Barta bounds for the 5dσ level of LiH³⁺ at R = 4

An electron in ℝ³ has H = −½Δ − 3/r_A − 1/r_B in atomic units, with A and B fixed 4 apart. With ξ = (r_A+r_B)/4 and η = (r_B−r_A)/4, 5dσ is f(ξ)g(η), where f has 2 nodes and g has 2 nodes. We enclose its energy E without any integral.

Bounds are rounded outwards (lower ones down, upper ones up). Gaps come from the printed bounds.

For E = −(1/8)p², 2r_Ar_B(H−E) acts on fg as the sum of
X = −(ξ²−1)∂² − 2ξ∂ + p²(ξ²−1) − 16ξ and Y = −(1−η²)∂² + 2η∂ + p²(1−η²) − 8η.
X's third eigenvalue α and Y's third β grow with p and cancel at 5dσ, so α + β ≥ 0 at some p proves E ≥ −(1/8)p². Barta's inequality, applied between the nodes, keeps them within the ranges of Xf/f and Yg/g for trial functions with the right numbers of nodes. These ratios have poles unless Xf and Yg vanish at the nodes.

From below, take p = 1.655, t = (ξ−1)/(ξ+1) in [0,1), and f = (ξ+1)^(3.834) e^(−1.655ξ)h(t). Then Xf/f has the term (3.31×4.834 − 16)ξ ≥ 0.00054, and the rest is −16.5245 − 14.6996t − [t(1−t)²h″ + (1 − 0.952t − 6.668t²)h′]/h. Put h = (t−0.1651)(t−0.4732)exp(∫v dt) with v ≈ 0.3879 − 0.0866t, which makes Xf vanish at 0.1651 and 0.4732. That makes the rest
−8.7422 − 0.1947t + 0.5649t² − 0.4369t³ + 0.0822t⁴ − 0.0075t⁵,
whose turning and end values are −8.7422 at t = 0, −8.7622 at 0.23, −8.7283 at 0.85 and −8.7342 at 1. Adding the ξ term's 0.00054, α ≥ −8.762.
Put g = (η−0.049)(η−0.831)exp(∫v dη) with v = ℓ + (η−0.049)(η−0.831)(−0.057), where ℓ ≈ 1.3230 + 0.1008η has the least degree that makes Yg vanish at 0.049 and 0.831. Then Yg/g = 2.7390 − 8η − 2.7390η² − (1−η²)(1.8950 + 0.2848η − 0.1278η² − 0.0172η³ + 0.0032η⁴) + 2η(1.3206 + 0.1510η − 0.057η²) − (−7.9645 − 5.6972η − 0.5036η² + 0.228η³), the last bracket coming from differentiating the factor (η−0.049)(η−0.831). That is
8.8085 + 0.0537η + 0.0893η² − 0.0400η³ − 0.1310η⁴ − 0.0172η⁵ + 0.0032η⁶,
whose turning and end values are 8.7736 at η = −1, 8.8016 at −0.57, 8.8005 at −0.32, 8.8461 at 0.59 and 8.7666 at 1. So β ≥ 8.766, α + β ≥ 0.004, and E ≥ −(1/8)(1.655)² ≥ −0.34238. Here and below, coefficients are shown rounded, but each step and value uses the exact ones.

From above, take p = 1.651, and f = (ξ+1)^(3.845) e^(−1.651ξ)h(t). Then Xf/f has the term (3.302×4.845 − 16)ξ ≤ −0.00181, and the rest is −16.5412 − 14.7840t − [t(1−t)²h″ + (1 − 0.914t − 6.69t²)h′]/h. Put h = (t−0.1665)(t−0.4747)exp(∫v dt) with v ≈ 0.3992 − 0.1063t, which makes Xf vanish at 0.1665 and 0.4747. That makes the rest
−8.8278 − 0.0978t + 0.4541t² − 0.5199t³ + 0.1074t⁴ − 0.0113t⁵,
whose turning and end values are −8.8278 at t = 0, −8.8340 at 0.14, −8.8215 at 0.54 and −8.8953 at 1. Adding the ξ term's −0.00181, α ≤ −8.823.
Put g = (η−0.047)(η−0.831)exp(∫v dη) with v = ℓ + (η−0.047)(η−0.831)(−0.052), where ℓ ≈ 1.3174 + 0.1115η has the least degree that makes Yg vanish at 0.047 and 0.831. Then Yg/g = 2.7258 − 8η − 2.7258η² − (1−η²)(1.8872 + 0.3093η − 0.1121η² − 0.0163η³ + 0.0027η⁴) + 2η(1.3153 + 0.1571η − 0.052η²) − (−7.9306 − 5.6732η − 0.5371η² + 0.208η³)
= 8.7692 − 0.0054η + 0.1249η² + 0.0136η³ − 0.1148η⁴ − 0.0163η⁵ + 0.0027η⁶,
whose turning and end values are 8.7901 at η = −1, 8.8058 at −0.76, 8.7691 at 0.02, 8.8015 at 0.73 and 8.7739 at 1. So β ≤ 8.806, α + β ≤ −0.017, and E ≤ −(1/8)(1.651)² ≤ −0.34072.

At p = 1.655, α's floor −8.762 becomes −9.73 with the node 0.1651 at 0.1551, −14.65 with the node 0.1651 at 0.1751, −18.38 with the node 0.4732 at 0.4632 and −9.88 with the node 0.4732 at 0.4832. At p = 1.655, β's floor 8.766 becomes 7.80 with the node 0.049 at −0.001, 7.76 with the node 0.049 at 0.099, 4.01 with the node 0.831 at 0.781, 3.18 with the node 0.831 at 0.881 and 8.55 without the coefficient −0.057. Without (ξ+1)^(3.834), Xf/f would fall like −12.69ξ and give no bound.

Tuning p, the nodes and the polynomials in the two exponents, of the listed degrees in t and η, gives these bounds on E. It starts from a fit to the finite-difference results below. The slack is how far the floors lie under α and β at the true p.
degrees | lower | upper | gap/(−E) | slack under α, β | time
2, 2 | −0.3437 | −0.3399 | 1.1% | 0.01, 0.1 | 70 ms
2, 3 | −0.34187 | −0.34116 | 0.21% | 0.01, 0.02 | 70 ms
3, 4 | −0.341415 | −0.341370 | 0.013% | 0.0002, 0.0009 | 70 ms
3, 5 | −0.341401 | −0.341382 | 0.0056% | 0.0002, 8×10⁻⁵ | 80 ms
4, 6 | −0.3413961 | −0.3413938 | 0.00067% | 4×10⁻⁵, 3×10⁻⁵ | 90 ms
5, 8 | −0.341394861 | −0.341394788 | 2.1×10⁻⁵% | <10⁻⁶, <10⁻⁶ | 0.1 s

Finite differences, uncertified, give E ≈ −0.341395 and α = −β ≈ −8.798, with f vanishing at t ≈ 0.166 and 0.474 and g vanishing at η ≈ 0.048 and 0.831.